Raising a lower bound one three-body moment at a time: one Ge–Ge σ bond and one Ge–H σ bond of digermane with its Ge1–Ge2 bond stretched to 3.50 Å

Digermane (Ge₂H₆, SMILES [GeH3][GeH3], with its heavy atoms numbered from the left), with its Ge1–Ge2 bond stretched from 2.36 to 3.50 Å. Bond lengths in Å: Ge2–H8 1.50. We keep 4 electrons in 4 atom-centred combinations of RHF/def2-SVP orbitals, and freeze the other 66. They are 1 = sp(Ge2→H8), 2 = s(H8), 3 = sp(Ge1→Ge2), 4 = sp(Ge2→Ge1).

Let a_p and b_p remove an up and a down electron from orbital p, and E_pq = a_p†a_q + b_p†b_q. Then H = Σ h_pq E_pq + ½ Σ (pq|rs) (E_pq E_rs − δ_qr E_ps) is defined by these rounded integrals, with h_pq = h_qp and (pq|rs) = (qp|rs) = (rs|pq). Any others are set to zero. That can drop small repulsion integrals, apart from their mean field, which we add to h. With that and the rounding, this H is only a model of the active space. Energies are in millihartree.
h11 = −1173, h22 = −1309, h33 = −905, h44 = −1164, h12 = −315, h13 = −4, h14 = −118, h23 = −8, h24 = 13, h34 = −94
(11|11) = 448, (11|22) = 384, (11|33) = 173, (11|44) = 340, (22|22) = 777, (22|33) = 143, (22|44) = 255, (33|33) = 407, (33|44) = 227, (44|44) = 407
(12|12) = 14, (13|13) = 2, (14|14) = 35, (24|24) = 5, (34|34) = 7
(11|12) = 23, (11|13) = 4, (11|14) = 23, (11|24) = −5, (11|34) = −3, (22|12) = 22, (22|13) = 6, (22|14) = 14, (22|23) = −6, (22|24) = −25, (22|34) = −4, (33|12) = −4, (33|13) = −4, (33|14) = 7, (33|24) = 5, (33|34) = 12, (44|12) = −4, (44|13) = −3, (44|14) = 21, (44|24) = 8, (44|34) = 12
(12|14) = 3, (12|24) = −3, (12|34) = −2, (13|14) = −3, (14|24) = −3, (14|34) = 2

E₀ is the lowest energy of this finite-basis H for N↑ = 2 up and N↓ = 2 down electrons. Write u_p = a_p†a_p and d_p = b_p†b_p for the occupations. ⟨H⟩ is linear in the moments, the expectation values of normal-ordered products, which make up the reduced density matrices (RDMs). As H is real, we can take the state to be real, so that a product and its adjoint have the same moment. We also average every state over exchanging up and down, so that ⟨d1⟩ = ⟨u1⟩ and so on. Minimizing ⟨H⟩ over all values of the moments that meet a chosen set of necessary conditions is a semidefinite program, and gives a lower bound (the variational 2-RDM method, or bootstrap).

The N-representability conditions that we impose are:
- Sum rules: ⟨(N↑ − 2)X⟩ = ⟨(N↓ − 2)X⟩ = 0, where X is 1, a_p†a_q or b_p†b_q.
- Products of occupations have the moments of some probability distribution over determinants. Any other moment has the box bounds ±0.5.
- The square O†O has ⟨O†O⟩ ≥ 0 for every real combination O of the operators in a chosen basis, so that their moment matrix ⟨A†B⟩ is positive semidefinite. It has a block for each way of changing N↑ and N↓, up to exchanging them: a†a (with b†b and 1), a†b, aa, ba, a†a†, a†b†, a and a†. Complete blocks give the P (pair), Q (hole pair) and G (particle–hole) conditions.

This H is small enough to diagonalize, so we do that first. To make a trial state, we take the main kets of the exact lowest state, and optimize and round their amplitudes. This trial state, which we don't normalize, gives an upper bound. In its kets, pq creates the singlet pair a_p†b_q† + a_q†b_p†, and pp creates a_p†b_p†.
ψ = 50|12 34⟩ + 46|22 34⟩ + 37|11 34⟩ + 31|12 33⟩ + 30|12 44⟩ + 29|22 44⟩ + 28|22 33⟩ + 24|11 33⟩ + 22|11 44⟩ − 7|23 44⟩ − 5|11 23⟩ + 4|13 22⟩ − 4|13 44⟩ + 3|24 33⟩ − 2|11 24⟩
Its energy is U ≈ −3645.800, and its correlation energy, counted from the determinant of its most occupied natural orbitals, is 32. The orbitals hold 0.91, 1.09, 1.01 and 1.00 electrons, each rounded separately. By the gap we mean U minus the lower bound, and by a gain or loss a rise or fall of the lower bound.

Let T be a product that moves one or two electrons, and let Π project on a pattern of occupations of some spin orbitals that T leaves alone, its spectators. The Cauchy–Schwarz inequality gives |⟨ΠT⟩| ≤ √(⟨ΠT†T⟩⟨ΠTT†⟩), which is the condition from a 2×2 moment matrix. For T = a1†a2, say, T†T = u2(1 − u1) and TT† = u1(1 − u2). So the right side has the probabilities of the determinants that ΠT acts on and leads to, and our distribution gives both. With one spectator for a T that moves two electrons, or two for a T that moves one, the left sides for all the patterns share a single new three-body moment z: the average of T times the spectators' occupations. Each confines z to an interval, and if the intervals don't meet, the minimizer is ruled out.

We start with these operators in the basis:
Complete blocks: a†a†, a†b†
The bound is then −3737.4.

At each step we add one three-body moment with its inequalities. A candidate's conflict is the highest lower end of its intervals minus the lowest upper end, which is never positive in a true state. We work it out for every new moment whose patterns can all occur. Where it is positive, we shortlist the moments with the largest conflicts, the best by a cheap score that uses ψ, and a few at random. We try each candidate by solving again, and keep the best. Those that we show or work through are picked afterwards: the winner, and a random sample of the others. Choices are made before rounding, and ties or very near ties are broken arbitrarily. Gains, losses and computed bounds follow from the rounded gaps, so a very small gain or loss shows as zero. Moments, matrix entries, weights and other diagnostics are each rounded from unrounded values, so they can disagree in the last digits, or show as zero when small. Numbers are computed in floating point unless they are called proved. Proved bounds are rounded outwards, and the windows between them come from the printed numbers, as do percentages. By the minimizer we mean the optimal moments, taken near their analytic centre if they aren't unique.

Step 1. The gap is 91.6. We try 21 candidates, and show 11.
The off-diagonal moments that lower the minimizer's energy most, relative to ψ, are ⟨a1†a4⟩ = 0.09 (0.05 in ψ; coefficient −472 in ⟨H⟩, counting every term with this moment), ⟨a1†b4†b1a4⟩ = −0.22 (0.00 in ψ; coefficient 70 in ⟨H⟩), ⟨a1†b1†b4a4⟩ = −0.19 (0.00 in ψ; coefficient 70 in ⟨H⟩) and ⟨d2a2†a4⟩ = 0.13 (0.01 in ψ; coefficient −100 in ⟨H⟩).
The minimizer's likeliest determinants, leaving out mirror images, have these probabilities (and in ψ): u1u4d2d3 0.16 (0.11), u1u3d2d4 0.13 (0.11), u1u3d1d3 0.058 (0.024), u2u4d3d4 0.053 (0.0021), u1u3d2d3 0.051 (0.041), u2u3d2d4 0.029 (0.090), u2u4d2d4 0.025 (0.036).
(a) Take T = a1†b2†b1a3 and z = ⟨u4T⟩. The minimizer has ⟨T⟩ = −0.050 (0.00 in ψ; coefficient 0 in ⟨H⟩).
For u4 = 1, |z| ≤ √(0 × 0.17) = 0.000.
For u4 = 0, |⟨T⟩ − z| ≤ √(0.21 × 0) = 0.000, so −0.050 ≤ z ≤ −0.050.
The conflict is 0.050, and adding z gains 0.4.
(b) Take T = a1†b2†b3a4 and z = ⟨u3T⟩. The minimizer has ⟨T⟩ = −0.36 (0.00 in ψ; coefficient 0 in ⟨H⟩).
For u3 = 1, |z| ≤ √(0 × 0.13) = 0.00.
For u3 = 0, |⟨T⟩ − z| ≤ √(0.19 × 0) = 0.00, so −0.36 ≤ z ≤ −0.36.
The conflict is 0.36, and adding z gains 14.6.
Other candidates:
T | spectators | conflict | gain
a1†a2 | u3, d2 | 0.10 | 19.9
a1†a2 | d1, d3 | 0.094 | 18.9
a1†a2 | d2, d3 | 0.10 | 18.0
a1†a2 | d2, d4 | 0.10 | 18.9
a1†a4 | d2, d4 | 0.16 | 2.3
a1†b1†b4a2 | d3 | 0.045 | 1.2
a1†b2†b3a4 | d1 | 0.27 | 10.1
a1†b2†b4a3 | u4 | 0.37 | 14.9
a1†b2†b4a3 | d3 | 0.37 | 14.5
We keep T = a1†a2 with spectators u3 and d2.

Step 2. The gap is 71.7. We try 21 candidates, and show 10.
(a) Take T = a1†b2†b3a4 and z = ⟨u3T⟩. The minimizer has ⟨T⟩ = −0.33 (0.00 in ψ; coefficient 0 in ⟨H⟩).
For u3 = 1, |z| ≤ √(0 × 0.10) = 0.00.
For u3 = 0, |⟨T⟩ − z| ≤ √(0.11 × 0) = 0.00, so −0.33 ≤ z ≤ −0.33.
The conflict is 0.33, and adding z gains 16.0.
(b) Take T = a1†b2†b4a3 and z = ⟨d1T⟩. The minimizer has ⟨T⟩ = −0.33 (0.00 in ψ; coefficient 0 in ⟨H⟩).
For d1 = 1, |z| ≤ √(0.13 × 0) = 0.00.
For d1 = 0, |⟨T⟩ − z| ≤ √(0 × 0.13) = 0.00, so −0.33 ≤ z ≤ −0.33.
The conflict is 0.33, and adding z gains 15.8.
Other candidates:
T | spectators | conflict | gain
a1†a4 | u2, d2 | 0.13 | 5.5
a1†a4 | d3, d4 | 0.11 | 2.5
a1†b1†b3a2 | d4 | 0.036 | 0.3
a1†b1†b4a3 | d2 | 0.32 | 17.4
a1†b2†b4a3 | u4 | 0.33 | 16.0
a1†b2†b4a3 | d3 | 0.33 | 15.8
a3†b3†b4a4 | u1 | 0.0030 | 0.0
a1†b4†b1a4 | u3 | 0.24 | 15.0
We keep T = a1†b1†b4a3 with spectator d2.

Step 3. The gap is 54.3. We try 17 candidates, and show 11.
Off the diagonal, the energy is lowered most by ⟨a1†b4†b1a4⟩ = −0.26 (0.00 in ψ; coefficient 70 in ⟨H⟩), ⟨d2a2†a4⟩ = 0.10 (0.01 in ψ; coefficient −100 in ⟨H⟩), ⟨a1†a4⟩ = 0.064 (0.046 in ψ; coefficient −472 in ⟨H⟩) and ⟨a1†b1†b4a4⟩ = −0.07 (0.00 in ψ; coefficient 70 in ⟨H⟩).
Take T = a1†b3†b1a4 and z = ⟨d2T⟩. The minimizer has ⟨T⟩ = 0.27 (0.00 in ψ; coefficient −12 in ⟨H⟩).
For d2 = 1, |z| ≤ √(0.0025 × 0.047) = 0.01.
For d2 = 0, |⟨T⟩ − z| ≤ √(0.023 × 0.0025) = 0.01, so 0.26 ≤ z ≤ 0.28.
The conflict is 0.25, and adding z gains 19.6.
Other candidates:
T | spectators | conflict | gain
a1†a4 | u2, d2 | 0.10 | 3.1
a1†a4 | u2, d3 | 0.050 | 0.7
a1†a4 | d1, d2 | 0.087 | 2.0
a1†a4 | d3, d4 | 0.087 | 2.0
a3†a4 | d1, d3 | 0.072 | 5.3
a3†a4 | d1, d4 | 0.070 | 6.8
a3†a4 | d3, d4 | 0.055 | 6.0
a1†b3†b1a3 | u2 | 0.24 | 9.9
a1†b3†b1a4 | u2 | 0.25 | 19.6
a1†b4†b1a4 | u2 | 0.23 | 14.7
We keep T = a1†b3†b1a4 with spectator d2.

Step 4. The gap is 34.7. We try 17 candidates, and show 8.
The minimizer's likeliest determinants, leaving out mirror images, have these probabilities (and in ψ): u1u4d2d3 0.13 (0.11), u2u3d2d4 0.10 (0.090), u1u3d2d4 0.10 (0.11), u1u3d1d4 0.062 (0.058), u1u3d2d3 0.041 (0.041), u1u3d1d3 0.039 (0.024), u1u4d2d4 0.024 (0.038).
(a) Take T = a1†a2 and z = ⟨u4d1T⟩. The minimizer has ⟨T⟩ = 0.48150 (0.487 in ψ; coefficient −1260 in ⟨H⟩), ⟨d1T⟩ = 0.21914 (0.2170 in ψ; coefficient 92 in ⟨H⟩) and ⟨u4T⟩ = 0.22783 (0.242 in ψ; coefficient −4 in ⟨H⟩).
For u4 = 1 and d1 = 1, |z| ≤ √(0.1256 × 0.06270) = 0.08874.
For u4 = 1 and d1 = 0, |⟨u4T⟩ − z| ≤ √(0.1274 × 0.1521) = 0.13920, so 0.08863 ≤ z ≤ 0.36703.
For u4 = 0 and d1 = 1, |⟨d1T⟩ − z| ≤ √(0.1698 × 0.1011) = 0.13102, so 0.08812 ≤ z ≤ 0.35016.
For u4 = 0 and d1 = 0, |⟨T⟩ − ⟨d1T⟩ − ⟨u4T⟩ + z| ≤ √(0.1052 × 0.1434) = 0.12282, so −0.15735 ≤ z ≤ 0.08829.
The conflict is 0.00034, and adding z gains 0.0.
(b) Take T = a1†a4 and z = ⟨d2d4T⟩. The minimizer has ⟨T⟩ = 0.053 (0.046 in ψ; coefficient −472 in ⟨H⟩), ⟨d2T⟩ = −0.129 (0.03 in ψ; coefficient 56 in ⟨H⟩) and ⟨d4T⟩ = 0.116 (0.02 in ψ; coefficient 84 in ⟨H⟩).
For d2 = 1 and d4 = 1, |z| ≤ √(0.0230 × 0.102) = 0.048.
For d2 = 1 and d4 = 0, |⟨d2T⟩ − z| ≤ √(0.111 × 0.0415) = 0.068, so −0.197 ≤ z ≤ −0.061.
For d2 = 0 and d4 = 1, |⟨d4T⟩ − z| ≤ √(0.0240 × 0.068) = 0.040, so 0.076 ≤ z ≤ 0.156.
For d2 = 0 and d4 = 0, |⟨T⟩ − ⟨d2T⟩ − ⟨d4T⟩ + z| ≤ √(0.102 × 0.0389) = 0.063, so −0.129 ≤ z ≤ −0.003.
The conflict is 0.137, and adding z gains 1.2.
Other candidates:
T | spectators | conflict | gain
a1†a4 | u2, d2 | 0.16 | 3.6
a1†a4 | u2, d3 | 0.14 | 1.6
a1†a4 | u3, d2 | 0.16 | 3.6
a1†a4 | d3, d4 | 0.24 | 2.3
a2†a4 | d1, d3 | 0.22 | 1.6
a2†b2†b3a3 | u4 | 0.014 | 0.1
We keep T = a1†a4 with spectators u2 and d2.

Step 5. The gap is 31.1. We try 19 candidates, and show 10.
Off the diagonal, the energy is lowered most by ⟨a1†a4⟩ = 0.08 (0.05 in ψ; coefficient −472 in ⟨H⟩), ⟨a1†b4†b1a4⟩ = −0.13 (0.00 in ψ; coefficient 70 in ⟨H⟩), ⟨a1†b1†b4a4⟩ = −0.06 (0.00 in ψ; coefficient 70 in ⟨H⟩) and ⟨d2a2†a4⟩ = 0.05 (0.01 in ψ; coefficient −100 in ⟨H⟩).
(a) Take T = a3†a4 and z = ⟨d2d4T⟩. The minimizer has ⟨T⟩ = 0.419 (0.443 in ψ; coefficient −376 in ⟨H⟩), ⟨d2T⟩ = 0.206 (0.241 in ψ; coefficient −16 in ⟨H⟩) and ⟨d4T⟩ = 0.215 (0.219 in ψ; coefficient 48 in ⟨H⟩).
For d2 = 1 and d4 = 1, |z| ≤ √(0.0424 × 0.215) = 0.095.
For d2 = 1 and d4 = 0, |⟨d2T⟩ − z| ≤ √(0.227 × 0.0481) = 0.104, so 0.102 ≤ z ≤ 0.310.
For d2 = 0 and d4 = 1, |⟨d4T⟩ − z| ≤ √(0.0302 × 0.178) = 0.073, so 0.142 ≤ z ≤ 0.288.
For d2 = 0 and d4 = 0, |⟨T⟩ − ⟨d2T⟩ − ⟨d4T⟩ + z| ≤ √(0.166 × 0.0734) = 0.110, so −0.108 ≤ z ≤ 0.112.
The conflict is 0.047, and adding z gains 3.3.
(b) Take T = a3†a4 and z = ⟨d3d4T⟩. The minimizer has ⟨T⟩ = 0.419 (0.443 in ψ; coefficient −376 in ⟨H⟩), ⟨d3T⟩ = 0.250 (0.224 in ψ; coefficient 48 in ⟨H⟩) and ⟨d4T⟩ = 0.215 (0.219 in ψ; coefficient 48 in ⟨H⟩).
For d3 = 1 and d4 = 1, |z| ≤ √(0 × 0.000070) = 0.000.
For d3 = 1 and d4 = 0, |⟨d3T⟩ − z| ≤ √(0.393 × 0.1215) = 0.219, so 0.031 ≤ z ≤ 0.469.
For d3 = 0 and d4 = 1, |⟨d4T⟩ − z| ≤ √(0.0726 × 0.393) = 0.169, so 0.046 ≤ z ≤ 0.384.
For d3 = 0 and d4 = 0, |⟨T⟩ − ⟨d3T⟩ − ⟨d4T⟩ + z| ≤ √(0.00045 × 0) = 0.000, so 0.046 ≤ z ≤ 0.046.
The conflict is 0.046, and adding z gains 3.5.
Other candidates:
T | spectators | conflict | gain
a1†a4 | u2, d1 | 0.036 | 0.3
a3†a4 | d1, d2 | 0.046 | 3.4
a3†a4 | d1, d3 | 0.053 | 2.1
a3†a4 | d1, d4 | 0.053 | 3.3
a1†b2†b3a2 | d4 | 0.050 | 0.3
a1†b3†b1a3 | u2 | 0.0017 | 0.0
a1†b3†b4a3 | u4 | 0.13 | 1.2
a1†b4†b2a3 | u2 | 0.094 | 2.5
We keep T = a3†a4 with spectators d3 and d4.

Step 6. The gap is 27.55. We try 17 candidates, and show 8.
Take T = a1†b4†b2a4 and z = ⟨d1T⟩. The minimizer has ⟨T⟩ = 0.185 (0.00 in ψ; coefficient −12 in ⟨H⟩).
For d1 = 1, |z| ≤ √(0.0080 × 0.064) = 0.023.
For d1 = 0, |⟨T⟩ − z| ≤ √(0.115 × 0.0080) = 0.030, so 0.155 ≤ z ≤ 0.215.
The conflict is 0.132, and adding z gains 5.18.
Other candidates:
T | spectators | conflict | gain
a1†a3 | d1, d2 | 0.16 | 3.06
a1†a3 | d2, d4 | 0.13 | 1.44
a1†a3 | d3, d4 | 0.16 | 3.06
a1†a4 | d3, d4 | 0.037 | 0.39
a1†b1†b3a3 | u4 | 0.012 | 0.11
a1†b4†b1a4 | u3 | 0.12 | 4.58
a1†b4†b2a4 | d3 | 0.13 | 5.18
We keep T = a1†b4†b2a4 with spectator d1.

Step 7. The gap is 22.37. We try 18 candidates, and show 8.
Off the diagonal, the energy is lowered most by ⟨a1†a4⟩ = 0.08 (0.05 in ψ; coefficient −472 in ⟨H⟩), ⟨a1†b4†b1a4⟩ = −0.09 (0.00 in ψ; coefficient 70 in ⟨H⟩), ⟨a1†b1†b4a4⟩ = −0.05 (0.00 in ψ; coefficient 70 in ⟨H⟩) and ⟨d2a2†a4⟩ = 0.035 (0.009 in ψ; coefficient −100 in ⟨H⟩).
The minimizer's likeliest determinants, leaving out mirror images, have these probabilities (and in ψ): u2u3d2d4 0.11 (0.090), u1u4d2d3 0.10 (0.11), u1u3d2d4 0.087 (0.11), u1u3d1d4 0.065 (0.058), u1u3d2d3 0.056 (0.041), u1u4d2d4 0.048 (0.038), u2u4d2d4 0.024 (0.036).
Take T = a1†a3 and z = ⟨d1d2T⟩. The minimizer has ⟨T⟩ = 0.009 (−0.003 in ψ; coefficient −16 in ⟨H⟩), ⟨d1T⟩ = −0.054 (0.01 in ψ; coefficient 16 in ⟨H⟩) and ⟨d2T⟩ = −0.088 (−0.01 in ψ; coefficient 24 in ⟨H⟩).
For d1 = 1 and d2 = 1, |z| ≤ √(0.0073 × 0.00060) = 0.002.
For d1 = 1 and d2 = 0, |⟨d1T⟩ − z| ≤ √(0.156 × 0.0683) = 0.103, so −0.157 ≤ z ≤ 0.049.
For d1 = 0 and d2 = 1, |⟨d2T⟩ − z| ≤ √(0.1097 × 0.148) = 0.127, so −0.215 ≤ z ≤ 0.039.
For d1 = 0 and d2 = 0, |⟨T⟩ − ⟨d1T⟩ − ⟨d2T⟩ + z| ≤ √(0.00091 × 0.0073) = 0.003, so −0.154 ≤ z ≤ −0.148.
The conflict is 0.146, and adding z gains 3.44.
Other candidates:
T | spectators | conflict | gain
a1†a3 | d3, d4 | 0.15 | 3.44
a2†a3 | d1, d2 | 0.076 | 0.91
a2†a3 | d3, d4 | 0.076 | 0.91
a2†a4 | d3, d4 | 0.073 | 1.12
a1†b2†b1a3 | u2 | 0.10 | 2.07
a1†b2†b1a3 | u4 | 0.10 | 2.07
a2†b4†b3a3 | u4 | 0.0080 | 0.01
We keep T = a1†a3 with spectators d1 and d2.

Step 8. The gap is 18.93. We try 18 candidates, and show 7.
(a) Take T = a2†a3 and z = ⟨u4d2T⟩. The minimizer has ⟨T⟩ = −0.03791 (−0.033 in ψ; coefficient −32 in ⟨H⟩), ⟨d2T⟩ = −0.03640 (−0.020 in ψ; coefficient −24 in ⟨H⟩) and ⟨u4T⟩ = −0.01435 (−0.020 in ψ; coefficient 0 in ⟨H⟩).
For u4 = 1 and d2 = 1, |z| ≤ √(0.006900 × 0.1366) = 0.03070.
For u4 = 1 and d2 = 0, |⟨u4T⟩ − z| ≤ √(0.002306 × 0.1318) = 0.01743, so −0.03178 ≤ z ≤ 0.00308.
For u4 = 0 and d2 = 1, |⟨d2T⟩ − z| ≤ √(0.1442 × 0.0001903) = 0.00524, so −0.04164 ≤ z ≤ −0.03116.
For u4 = 0 and d2 = 0, |⟨T⟩ − ⟨d2T⟩ − ⟨u4T⟩ + z| ≤ √(0.08798 × 0.009528) = 0.02895, so −0.04179 ≤ z ≤ 0.01611.
The conflict is 0.00046, and adding z gains 0.00.
(b) Take T = a2†a4 and z = ⟨d1d2T⟩. The minimizer has ⟨T⟩ = −0.024 (0.007 in ψ; coefficient 52 in ⟨H⟩), ⟨d1T⟩ = 0.080 (0.00 in ψ; coefficient −20 in ⟨H⟩) and ⟨d2T⟩ = 0.040 (0.009 in ψ; coefficient −100 in ⟨H⟩).
For d1 = 1 and d2 = 1, |z| ≤ √(0.0070 × 0.00019) = 0.001.
For d1 = 1 and d2 = 0, |⟨d1T⟩ − z| ≤ √(0.0631 × 0.161) = 0.101, so −0.021 ≤ z ≤ 0.181.
For d1 = 0 and d2 = 1, |⟨d2T⟩ − z| ≤ √(0.149 × 0.1106) = 0.128, so −0.088 ≤ z ≤ 0.168.
For d1 = 0 and d2 = 0, |⟨T⟩ − ⟨d1T⟩ − ⟨d2T⟩ + z| ≤ √(0.0021 × 0.0069) = 0.004, so 0.140 ≤ z ≤ 0.148.
The conflict is 0.139, and adding z gains 4.56.
Other candidates:
T | spectators | conflict | gain
a1†a4 | d1, d2 | 0.067 | 1.84
a1†a4 | d3, d4 | 0.067 | 1.84
a2†a4 | u1, d1 | 0.058 | 0.96
a2†a4 | d2, d4 | 0.084 | 0.55
a2†a4 | d3, d4 | 0.14 | 4.56
We keep T = a2†a4 with spectators d1 and d2.

Step 9. The gap is 14.37. We try 14 candidates, and show 9.
Off the diagonal, the energy is lowered most by ⟨a1†a4⟩ = 0.074 (0.046 in ψ; coefficient −472 in ⟨H⟩), ⟨a1†b4†b1a4⟩ = −0.10 (0.00 in ψ; coefficient 70 in ⟨H⟩), ⟨a1†b1†b4a4⟩ = −0.05 (0.00 in ψ; coefficient 70 in ⟨H⟩) and ⟨a1†b2†b4a4⟩ = 0.07 (0.00 in ψ; coefficient −12 in ⟨H⟩).
(a) Take T = a1†a3 and z = ⟨u4d1T⟩. The minimizer has ⟨T⟩ = 0.0005 (−0.003 in ψ; coefficient −16 in ⟨H⟩), ⟨d1T⟩ = 0.0199 (0.007 in ψ; coefficient 16 in ⟨H⟩) and ⟨u4T⟩ = −0.0248 (−0.019 in ψ; coefficient −20 in ⟨H⟩).
For u4 = 1 and d1 = 1, |z| ≤ √(0.00588 × 0.0601) = 0.0188.
For u4 = 1 and d1 = 0, |⟨u4T⟩ − z| ≤ √(0.001339 × 0.155) = 0.0144, so −0.0392 ≤ z ≤ −0.0104.
For u4 = 0 and d1 = 1, |⟨d1T⟩ − z| ≤ √(0.1659 × 0.00324) = 0.0232, so −0.0033 ≤ z ≤ 0.0431.
For u4 = 0 and d1 = 0, |⟨T⟩ − ⟨d1T⟩ − ⟨u4T⟩ + z| ≤ √(0.1061 × 0.00588) = 0.0250, so −0.0304 ≤ z ≤ 0.0196.
The conflict is 0.0071, and adding z gains 0.03.
(b) Take T = a2†b2†b4a4 and z = ⟨u3T⟩. The minimizer has ⟨T⟩ = −0.058 (0.00 in ψ; coefficient 10 in ⟨H⟩).
For u3 = 1, |z| ≤ √(0.0013 × 0) = 0.000.
For u3 = 0, |⟨T⟩ − z| ≤ √(0 × 0.00052) = 0.000, so −0.058 ≤ z ≤ −0.058.
The conflict is 0.058, and adding z gains 1.33.
Other candidates:
T | spectators | conflict | gain
a1†a4 | u3, d3 | 0.017 | 0.05
a1†a4 | u3, d4 | 0.025 | 0.22
a1†b1†b4a4 | u2 | 0.033 | 1.55
a1†b1†b4a4 | u3 | 0.033 | 1.55
a1†b2†b4a4 | u2 | 0.057 | 1.29
a1†b2†b4a4 | u3 | 0.057 | 1.29
a1†b4†b1a4 | u3 | 0.059 | 1.10
We keep T = a1†b1†b4a4 with spectator u2.

Step 10. The gap is 12.82. We try 17 candidates, and show 8.
The minimizer's likeliest determinants, leaving out mirror images, have these probabilities (and in ψ): u1u4d2d3 0.12 (0.11), u2u3d2d4 0.10 (0.090), u1u3d2d4 0.082 (0.11), u1u3d1d4 0.056 (0.058), u1u3d2d3 0.050 (0.041), u2u4d2d4 0.049 (0.036), u1u3d1d3 0.040 (0.024).
(a) Take T = a1†a2 and z = ⟨d1d4T⟩. The minimizer has ⟨T⟩ = 0.4792 (0.487 in ψ; coefficient −1260 in ⟨H⟩), ⟨d1T⟩ = 0.2153 (0.2170 in ψ; coefficient 92 in ⟨H⟩) and ⟨d4T⟩ = 0.2317 (0.242 in ψ; coefficient −16 in ⟨H⟩).
For d1 = 1 and d4 = 1, |z| ≤ √(0.1605 × 0.05650) = 0.0952.
For d1 = 1 and d4 = 0, |⟨d1T⟩ − z| ≤ √(0.1319 × 0.09713) = 0.1132, so 0.1021 ≤ z ≤ 0.3285.
For d1 = 0 and d4 = 1, |⟨d4T⟩ − z| ≤ √(0.1479 × 0.1199) = 0.1332, so 0.0985 ≤ z ≤ 0.3649.
For d1 = 0 and d4 = 0, |⟨T⟩ − ⟨d1T⟩ − ⟨d4T⟩ + z| ≤ √(0.09778 × 0.1727) = 0.1299, so −0.1621 ≤ z ≤ 0.0977.
The conflict is 0.0069, and adding z gains 0.84.
(b) Take T = a1†a2 and z = ⟨d2d3T⟩. The minimizer has ⟨T⟩ = 0.4792 (0.487 in ψ; coefficient −1260 in ⟨H⟩), ⟨d2T⟩ = 0.2673 (0.2692 in ψ; coefficient 88 in ⟨H⟩) and ⟨d3T⟩ = 0.2441 (0.2452 in ψ; coefficient −16 in ⟨H⟩).
For d2 = 1 and d3 = 1, |z| ≤ √(0.09778 × 0.1727) = 0.1299.
For d2 = 1 and d3 = 0, |⟨d2T⟩ − z| ≤ √(0.1467 × 0.1203) = 0.1328, so 0.1345 ≤ z ≤ 0.4001.
For d2 = 0 and d3 = 1, |⟨d3T⟩ − z| ≤ √(0.1330 × 0.09675) = 0.1134, so 0.1307 ≤ z ≤ 0.3575.
For d2 = 0 and d3 = 0, |⟨T⟩ − ⟨d2T⟩ − ⟨d3T⟩ + z| ≤ √(0.1605 × 0.05650) = 0.0952, so −0.0630 ≤ z ≤ 0.1274.
The conflict is 0.0071, and adding z gains 0.76.
Other candidates:
T | spectators | conflict | gain
a1†a4 | u2, d4 | 0.012 | 0.06
a1†a4 | u3, d4 | 0.012 | 0.06
a1†b1†b2a2 | u4 | 0.0030 | 0.04
a1†b2†b1a4 | u2 | 0.036 | 0.47
a2†b2†b4a4 | u3 | 0.034 | 0.48
a1†b4†b1a4 | u3 | 0.045 | 0.68
We keep T = a1†a2 with spectators d1 and d4.

Step 11. The gap is 11.98. We try 14 candidates, and show 9.
(a) Take T = a3†a4 and z = ⟨u1d4T⟩. The minimizer has ⟨T⟩ = 0.4348 (0.443 in ψ; coefficient −376 in ⟨H⟩), ⟨u1T⟩ = 0.1904 (0.202 in ψ; coefficient 0 in ⟨H⟩) and ⟨d4T⟩ = 0.2107 (0.219 in ψ; coefficient 48 in ⟨H⟩).
For u1 = 1 and d4 = 1, |z| ≤ √(0.04571 × 0.1554) = 0.0843.
For u1 = 1 and d4 = 0, |⟨u1T⟩ − z| ≤ √(0.1605 × 0.08368) = 0.1159, so 0.0745 ≤ z ≤ 0.3063.
For u1 = 0 and d4 = 1, |⟨d4T⟩ − z| ≤ √(0.07910 × 0.2035) = 0.1269, so 0.0838 ≤ z ≤ 0.3376.
For u1 = 0 and d4 = 0, |⟨T⟩ − ⟨u1T⟩ − ⟨d4T⟩ + z| ≤ √(0.1981 × 0.05772) = 0.1069, so −0.1406 ≤ z ≤ 0.0732.
The conflict is 0.0106, and adding z gains 0.06.
(b) Take T = a1†b4†b1a4 and z = ⟨u2T⟩. The minimizer has ⟨T⟩ = −0.116 (0.00 in ψ; coefficient 70 in ⟨H⟩).
For u2 = 1, |z| ≤ √(0.091 × 0.0055) = 0.022.
For u2 = 0, |⟨T⟩ − z| ≤ √(0.0055 × 0.091) = 0.022, so −0.138 ≤ z ≤ −0.094.
The conflict is 0.072, and adding z gains 2.23.
Other candidates:
T | spectators | conflict | gain
a1†a4 | u2, d3 | 0.010 | 0.02
a3†a4 | u2, d4 | 0.011 | 0.06
a1†b2†b1a4 | u2 | 0.044 | 0.59
a1†b2†b1a4 | u3 | 0.044 | 0.59
a1†b2†b4a3 | u4 | 0.020 | 0.12
a1†b4†b1a4 | u3 | 0.072 | 2.23
a1†b4†b3a4 | u3 | 0.037 | 0.22
We keep T = a1†b4†b1a4 with spectator u2.

Step 12. The gap is 9.75. We try 15 candidates, and show 8.
(a) Take T = a1†b2†b4a4 and z = ⟨u2T⟩. The minimizer has ⟨T⟩ = 0.055 (0.00 in ψ; coefficient −12 in ⟨H⟩).
For u2 = 1, |z| ≤ √(0.023 × 0.00037) = 0.003.
For u2 = 0, |⟨T⟩ − z| ≤ √(0.0011 × 0.031) = 0.006, so 0.049 ≤ z ≤ 0.061.
The conflict is 0.046, and adding z gains 0.90.
(b) Take T = a1†b2†b4a4 and z = ⟨d1T⟩. The minimizer has ⟨T⟩ = 0.055 (0.00 in ψ; coefficient −12 in ⟨H⟩).
For d1 = 1, |z| ≤ √(0.019 × 0.0028) = 0.007.
For d1 = 0, |⟨T⟩ − z| ≤ √(0.0048 × 0.028) = 0.012, so 0.043 ≤ z ≤ 0.067.
The conflict is 0.036, and adding z gains 0.51.
Other candidates:
T | spectators | conflict | gain
a1†a2 | d3, d4 | 0.00041 | 0.01
a3†a4 | d1, d3 | 0.011 | 0.28
a1†b1†b2a2 | u3 | 0.00090 | 0.01
a1†b2†b4a4 | u3 | 0.046 | 0.90
a1†b2†b4a4 | d3 | 0.036 | 0.51
a1†b4†b3a4 | u2 | 0.052 | 0.33
We keep T = a1†b2†b4a4 with spectator u2.

With 12 three-body moments, the bound is −3654.65 and the gap is 8.85. We stop here to keep the program small. This is what each of the earlier moments is now worth:
T | spectators | gain when added | loss if removed now
a1†a2 | u3, d2 | 19.9 | 2.48
a1†b1†b4a3 | d2 | 17.4 | 0.54
a1†b3†b1a4 | d2 | 19.6 | 2.12
a1†a4 | u2, d2 | 3.6 | 2.43
a3†a4 | d3, d4 | 3.5 | 12.10
a1†b4†b2a4 | d1 | 5.18 | 2.35
a1†a3 | d1, d2 | 3.44 | 8.42
a2†a4 | d1, d2 | 4.56 | 7.72
a1†b1†b4a4 | u2 | 1.55 | 0.14
a1†a2 | d1, d4 | 0.84 | 2.81
a1†b4†b1a4 | u2 | 2.23 | 2.90
Adding all the 228 other such moments whose patterns can all occur would leave a gap of 5.78.
For comparison, complete P, Q and G conditions with our distribution over determinants but none of these inequalities would leave a gap of 1.038. Adding the T1 and T2 conditions as well, ⟨O†O + OO†⟩ ≥ 0 for every cubic O, would leave 0.649.

The sum-of-squares certificate for the conditions that we chose, rounded to rational numbers and verified in exact arithmetic, proves E₀ ≥ −3654.66.

With the trial state, we have proved −3654.66 ≤ E₀ ≤ −3645.79, a window of 8.87, or 28% of ψ's correlation energy. Our earlier diagonalization gave E₀ ≈ −3646.45, so the lower bound is off by 8.21 and the upper by 0.66.